Is there a complete gap above band 1 of a square lattice with plane group p4?

An atom in the infinite continuum has H = −∇² + V with

V = 2 (cos x + cos y) + 1.5 cos x cos y + 0.6 [cos(2x + y) + cos(x − 2y)].

Lengths are in units of a/2π and energies of (2πħ/a)²/2m, for a square of side a. Reciprocal vectors G = (h, j) have integer entries, and |G|² = h² + j². Bound Δ = min E₂(k) − max E₁(k), over the whole Brillouin zone of the primitive cell.

Bounds are rounded outwards (lower ones down, upper ones up), and squared distances are rounded up. Percentages and bounds on Δ come from the printed numbers, unless marked “before rounding” or “by slope”.

Term by term V ≥ −(2×2 + 1.5×1 + 0.6×2) = −6.7, and subdividing the cell proves V ≥ v = −3.71. Treated as separate oscillators (uncertified), the wells give Δ ≈ 1.3.

well at (in units of π) | per primitive cell | V | curvatures κ | quanta √(2κ) | lowest level
(1, 1) | 1 | −3.70 | 3.50, 3.50 | 2.65, 2.65 | −1.05
(0.28, 0.81) | 4 | −1.70 | 0.617, 3.88 | 1.11, 2.79 | 0.25

Symmetry and time reversal leave 1/4 of the zone, a triangle with corners Γ = (0, 0), M = (1/2, 1/2) and M′ = (1/2, −1/2), where |k|² ≤ 1/2. Plane waves up to a cutoff give upper bounds. On the rest H(k) ≥ d(G) = (|G| − |k|max)² − 3.71. If every d exceeds 0.1, subtracting Σ V|G⟩⟨G|V/(d − 0.1) over them (Schur) gives a lower matrix, whose levels below 0.1 are lower bounds at every k. Where a coarse search puts the edges, the two matrices give:

G² up to | waves | least d | E₁ at M | E₂ at X = (1/2, 0)
2 | 9 | (√4 − 0.707)² − 3.71 ≈ −2.0 | ≤ −1.35, no lower bound | ≤ −0.25, no lower bound
5 | 21 | (√8 − 0.707)² − 3.71 ≈ 0.8 | [−1.97, −1.55] | [−0.66, −0.39]
13 | 45 | (√16 − 0.707)² − 3.71 ≈ 7.1 | [−1.5910, −1.5892] | [−0.4207, −0.4194]
29 | 97 | (√32 − 0.707)² − 3.71 ≈ 20.8 | [−1.59025, −1.59024] | [−0.42016, −0.42015]

With 97 waves, the symmetry points and corners show that Δ ≤ −0.42 + 1.6 = 1.18:

k | levels for V = 0 | E₁ | E₂
Γ | 0, 1 (×4) | [−1.63, −1.62] | [−0.02, −0.01]
X = (1/2, 0) | 1/4 (×2) | [−1.61, −1.60] | [−0.43, −0.42]
M | 1/2 (×4) | [−1.60, −1.59] | [−0.42, −0.41]

In between, use that H(k) − |k|² is affine in k. Cut the domain into six cells and freeze the lowest state of each centre. Its energy is at least E₁ and convex in k, so the corners prove E₁ ≤ −1.53:

corners | top Ritz value there
Γ, (1/4, 1/4), (1/2, 0) | −1.56, −1.58, −1.53
Γ, (1/2, 0), (1/4, −1/4) | −1.56, −1.53, −1.58
(1/4, −1/4), (1/2, −1/4), M′ | −1.57, −1.58, −1.55
(1/4, −1/4), (1/2, 0), (1/2, −1/4) | −1.57, −1.57, −1.58
(1/4, 1/4), (1/2, 1/4), (1/2, 0) | −1.57, −1.58, −1.57
(1/4, 1/4), M, (1/2, 1/4) | −1.57, −1.55, −1.58

For E₂, cut the domain afresh, and in each cell add to the lower matrix a large multiple of the projector on the centre's lowest state. That has rank one, so the least eigenvalue μ is still at most E₂. For any point c, μ − |k − c|² is concave in k, so its least value at the corners bounds the whole cell. With rounded entries this gives E₂ ≥ −0.48:

corners | μ there | c | squared distance to c | least difference
Γ, (1/4, 1/4), (1/2, 0) | −0.08, −0.32, −0.48 | (1/2, 0) | 0.25, 0.13, 0 | −0.48
Γ, (1/2, 0), (1/4, −1/4) | −0.08, −0.48, −0.32 | (1/2, 0) | 0.25, 0, 0.13 | −0.48
(1/4, −1/4), (1/2, −1/4), M′ | −0.33, −0.43, −0.45 | (0.5, −0.41) | 0.09, 0.03, 0.01 | −0.46
(1/4, −1/4), (1/2, 0), (1/2, −1/4) | −0.34, −0.43, −0.43 | (0.5, −0.12) | 0.08, 0.02, 0.02 | −0.45
(1/4, 1/4), (1/2, 1/4), (1/2, 0) | −0.34, −0.43, −0.43 | (0.5, 0.12) | 0.08, 0.02, 0.02 | −0.45
(1/4, 1/4), M, (1/2, 1/4) | −0.33, −0.45, −0.43 | (0.5, 0.42) | 0.10, 0.01, 0.03 | −0.46

Conversely, E₁ ≥ −1.590247 at M and E₂ ≤ −0.420156 at X = (1/2, 0), so Δ ≤ 1.170091. The slack is the distance to that, as a share of its size. Now bisect the worst cell repeatedly, each half keeping its parent's bound if that is better. Here the corner values and distances aren't rounded. For comparison, the last column uses only that √(E + 3.71) has slope at most 1 in k, with at least as many cells.

cells | max E₁ ≤ | min E₂ ≥ | Δ ≥ | slack | time | Δ ≥, by slope
1 + 1 | −1.32 | −0.85 | 0.47 | 60% | 10 ms | −2.21
6 + 6 | −1.53 | −0.48 | 1.05 | 10% | 60 ms | −0.43
24 + 24 | −1.584 | −0.428 | 1.156 | 1.2% | 0.3 s | 0.36
100 + 100 | −1.590235 | −0.420218 | 1.170017 | 0.0063% | 1.2 s | 0.82

So 1.170017 ≤ Δ ≤ 1.170091, and the gap is complete. Before rounding, the cutoff's uncertainty in the two levels behind the upper bound makes up 3.7% of this interval. Discarding the cells whose bounds rule them out puts the maximum within 0.016 of M and the minimum within 0.2 of X = (1/2, 0), up to symmetry, so the gap is indirect. The oscillator estimate is about 1.1 times the gap.

The same proof at other depths gives:

V scaled by | max E₁ | min E₂ | Δ
0.25 | [0.05, 0.06] | [0.28, 0.29] | [0.22, 0.24]
0.5 | [−0.45, −0.44] | [0.11, 0.12] | [0.55, 0.57]
0.75 | [−1.01, −0.99] | [−0.14, −0.13] | [0.85, 0.88]
1 | [−1.590247, −1.590235] | [−0.420218, −0.420156] | [1.170017, 1.170091]